Rotating before bounding: an Ising model with Dzyaloshinskii–Moriya terms on an open chain of four sites

Each site has a spin ½ with Pauli matrices X, Y, Z, and a string is a product of these. Enclose the lowest eigenvalue E₀ of
  (a) H = 3Z₁Z₂ + 4Z₂Z₃ + 3Z₃Z₄ + 2X₁Z₂ − 2Z₁X₂ + X₂Z₃ − Z₂X₃ + 2X₃Z₄ − 2Z₃X₄
  (b) H = Z₁Z₂ + 2Z₂Z₃ + Z₃Z₄ + X₁Z₂ − Z₁X₂ + X₂Z₃ − Z₂X₃ + X₃Z₄ − Z₃X₄

Bounds, including intermediate ones, are rounded outwards (lower ones down, upper ones up). Percentages come from the rounded numbers as printed.

(a) A sum Σ aP of mutually anticommuting strings squares to Σ a², so it is at least −√(Σ a²). Splitting the terms into such groups,
  2X₁Z₂ + 3Z₁Z₂ ≥ −√(4 + 9) = −√13
  −Z₂X₃ − 2Z₃X₄ + 3Z₃Z₄ ≥ −√(1 + 4 + 9) = −√14
  X₂Z₃ + 4Z₂Z₃ + 2X₃Z₄ ≥ −√(1 + 16 + 4) = −√21
  −2Z₁X₂ ≥ −2
and E₀ ≥ −2 − √13 − √14 − √21 ≥ −13.9298.

A unitary U = exp(iθG/2) keeps the spectrum but changes this bound, so G and θ can be chosen to improve it. A string P that anticommutes with G becomes U†PU = cP + i·sPG, where c = cos θ and s = sin θ. G = Z₁Y₂Z₃ with c = 0.96, s = 0.28 sends
  3Z₁Z₂ → 2.88Z₁Z₂ + 0.84X₂Z₃, 4Z₂Z₃ → 3.84Z₂Z₃ + 1.12Z₁X₂, −2Z₁X₂ → −1.92Z₁X₂ + 0.56Z₂Z₃, X₂Z₃ → 0.96X₂Z₃ − 0.28Z₁Z₂, 2X₃Z₄ → 1.92X₃Z₄ + 0.56Z₁Y₂Y₃Z₄
and gives H′ = 2.6Z₁Z₂ + 1.8X₂Z₃ + 4.4Z₂Z₃ − 0.8Z₁X₂ + 3Z₃Z₄ + 2X₁Z₂ − Z₂X₃ + 1.92X₃Z₄ + 0.56Z₁Y₂Y₃Z₄ − 2Z₃X₄.
G = Y₃ with c = 0.6, s = −0.8 sends
  1.8X₂Z₃ → 1.08X₂Z₃ − 1.44X₂X₃, 4.4Z₂Z₃ → 2.64Z₂Z₃ − 3.52Z₂X₃, 3Z₃Z₄ → 1.8Z₃Z₄ − 2.4X₃Z₄, −Z₂X₃ → −0.6Z₂X₃ − 0.8Z₂Z₃, 1.92X₃Z₄ → 1.152X₃Z₄ + 1.536Z₃Z₄, −2Z₃X₄ → −1.2Z₃X₄ + 1.6X₃X₄
and gives H″ = 2.6Z₁Z₂ + 1.08X₂Z₃ − 1.44X₂X₃ + 1.84Z₂Z₃ − 4.12Z₂X₃ − 0.8Z₁X₂ + 3.336Z₃Z₄ − 1.248X₃Z₄ + 2X₁Z₂ + 0.56Z₁Y₂Y₃Z₄ − 1.2Z₃X₄ + 1.6X₃X₄.

Grouping again,
  −0.8Z₁X₂ + 0.56Z₁Y₂Y₃Z₄ ≥ −0.977
  2X₁Z₂ + 2.6Z₁Z₂ + 1.08X₂Z₃ ≥ −3.454
  −1.44X₂X₃ − 4.12Z₂X₃ − 1.2Z₃X₄ + 3.336Z₃Z₄ ≥ −5.623
  1.84Z₂Z₃ + 1.6X₃X₄ − 1.248X₃Z₄ ≥ −2.74
so E₀ ≥ −12.794.

For an upper bound, use the original H and take these blocks side by side (unnormalized, with Z = 1 on ↑):
  2|↑↑⟩ + |↑↓⟩ − 6|↓↑⟩ + |↓↓⟩ on sites 1 and 2, with ⟨X₂⟩ = −4/21, ⟨Z₂⟩ = 19/21, ⟨X₁Z₂⟩ = −13/21, ⟨Z₁X₂⟩ = 8/21, ⟨Z₁Z₂⟩ = −16/21
  |↑↑⟩ + |↑↓⟩ − 6|↓↑⟩ + 2|↓↓⟩ on sites 3 and 4, with ⟨X₃⟩ = −4/21, ⟨Z₃⟩ = −19/21, ⟨X₃Z₄⟩ = −8/21, ⟨Z₃X₄⟩ = 13/21, ⟨Z₃Z₄⟩ = −16/21
A term's mean is the product of its parts' means in the blocks. This gives ⟨H⟩ = 3·(−16/21) + 4·(19/21)·(−19/21) + 3·(−16/21) + 2·(−13/21) − 2·(8/21) + (−4/21)·(−19/21) − (19/21)·(−4/21) + 2·(−8/21) − 2·(13/21) = −5072/441 ≤ −11.5011.

Hence −12.794 ≤ E₀ ≤ −11.5011, a gap of 11% of the trial energy's depth below the spectrum's mean (at 0). Numerically (uncertified) E₀ ≈ −11.9751, so the lower bound has 63% of the slack.

(b) Grouping the terms,
  X₁Z₂ + Z₁Z₂ ≥ −√(1 + 1) = −√2
  −Z₂X₃ − Z₃X₄ + Z₃Z₄ ≥ −√(1 + 1 + 1) = −√3
  X₂Z₃ + 2Z₂Z₃ + X₃Z₄ ≥ −√(1 + 4 + 1) = −√6
  −Z₁X₂ ≥ −1
and E₀ ≥ −1 − √2 − √3 − √6 ≥ −6.5958.

G = Z₁Y₂Z₃ with c = 0.96, s = 0.28 sends
  Z₁Z₂ → 0.96Z₁Z₂ + 0.28X₂Z₃, 2Z₂Z₃ → 1.92Z₂Z₃ + 0.56Z₁X₂, −Z₁X₂ → −0.96Z₁X₂ + 0.28Z₂Z₃, X₂Z₃ → 0.96X₂Z₃ − 0.28Z₁Z₂, X₃Z₄ → 0.96X₃Z₄ + 0.28Z₁Y₂Y₃Z₄
and gives H′ = 0.68Z₁Z₂ + 1.24X₂Z₃ + 2.2Z₂Z₃ − 0.4Z₁X₂ + Z₃Z₄ + X₁Z₂ − Z₂X₃ + 0.96X₃Z₄ + 0.28Z₁Y₂Y₃Z₄ − Z₃X₄.
G = Y₃ with c = 0.6, s = −0.8 sends
  1.24X₂Z₃ → 0.744X₂Z₃ − 0.992X₂X₃, 2.2Z₂Z₃ → 1.32Z₂Z₃ − 1.76Z₂X₃, Z₃Z₄ → 0.6Z₃Z₄ − 0.8X₃Z₄, −Z₂X₃ → −0.6Z₂X₃ − 0.8Z₂Z₃, 0.96X₃Z₄ → 0.576X₃Z₄ + 0.768Z₃Z₄, −Z₃X₄ → −0.6Z₃X₄ + 0.8X₃X₄
and gives H″ = 0.68Z₁Z₂ + 0.744X₂Z₃ − 0.992X₂X₃ + 0.52Z₂Z₃ − 2.36Z₂X₃ − 0.4Z₁X₂ + 1.368Z₃Z₄ − 0.224X₃Z₄ + X₁Z₂ + 0.28Z₁Y₂Y₃Z₄ − 0.6Z₃X₄ + 0.8X₃X₄.

Grouping again,
  −0.4Z₁X₂ + 0.28Z₁Y₂Y₃Z₄ ≥ −0.489
  X₁Z₂ + 0.68Z₁Z₂ + 0.744X₂Z₃ ≥ −1.42
  −0.992X₂X₃ − 2.36Z₂X₃ − 0.6Z₃X₄ + 1.368Z₃Z₄ ≥ −2.964
  0.52Z₂Z₃ + 0.8X₃X₄ − 0.224X₃Z₄ ≥ −0.981
so E₀ ≥ −5.854.

For an upper bound, use the original H and take these blocks side by side:
  2|↑↑⟩ + |↑↓⟩ − 4|↓↑⟩ on sites 1 and 2, with ⟨X₂⟩ = ⟨Z₁X₂⟩ = 4/21, ⟨Z₂⟩ = 19/21, ⟨X₁Z₂⟩ = −16/21, ⟨Z₁Z₂⟩ = −13/21
  |↑↓⟩ − 4|↓↑⟩ + 2|↓↓⟩ on sites 3 and 4, with ⟨X₃⟩ = 4/21, ⟨Z₃⟩ = −19/21, ⟨X₃Z₄⟩ = −4/21, ⟨Z₃X₄⟩ = 16/21, ⟨Z₃Z₄⟩ = −13/21
This gives ⟨H⟩ = −13/21 + 2·(19/21)·(−19/21) − 13/21 − 16/21 − 4/21 + (4/21)·(−19/21) − (19/21)·(4/21) − 4/21 − 16/21 = −2260/441 ≤ −5.1247.

Hence −5.854 ≤ E₀ ≤ −5.1247, a gap of 14% of the trial energy's depth below the spectrum's mean (at 0). Numerically E₀ ≈ −5.5156, so the upper bound has 54% of the slack.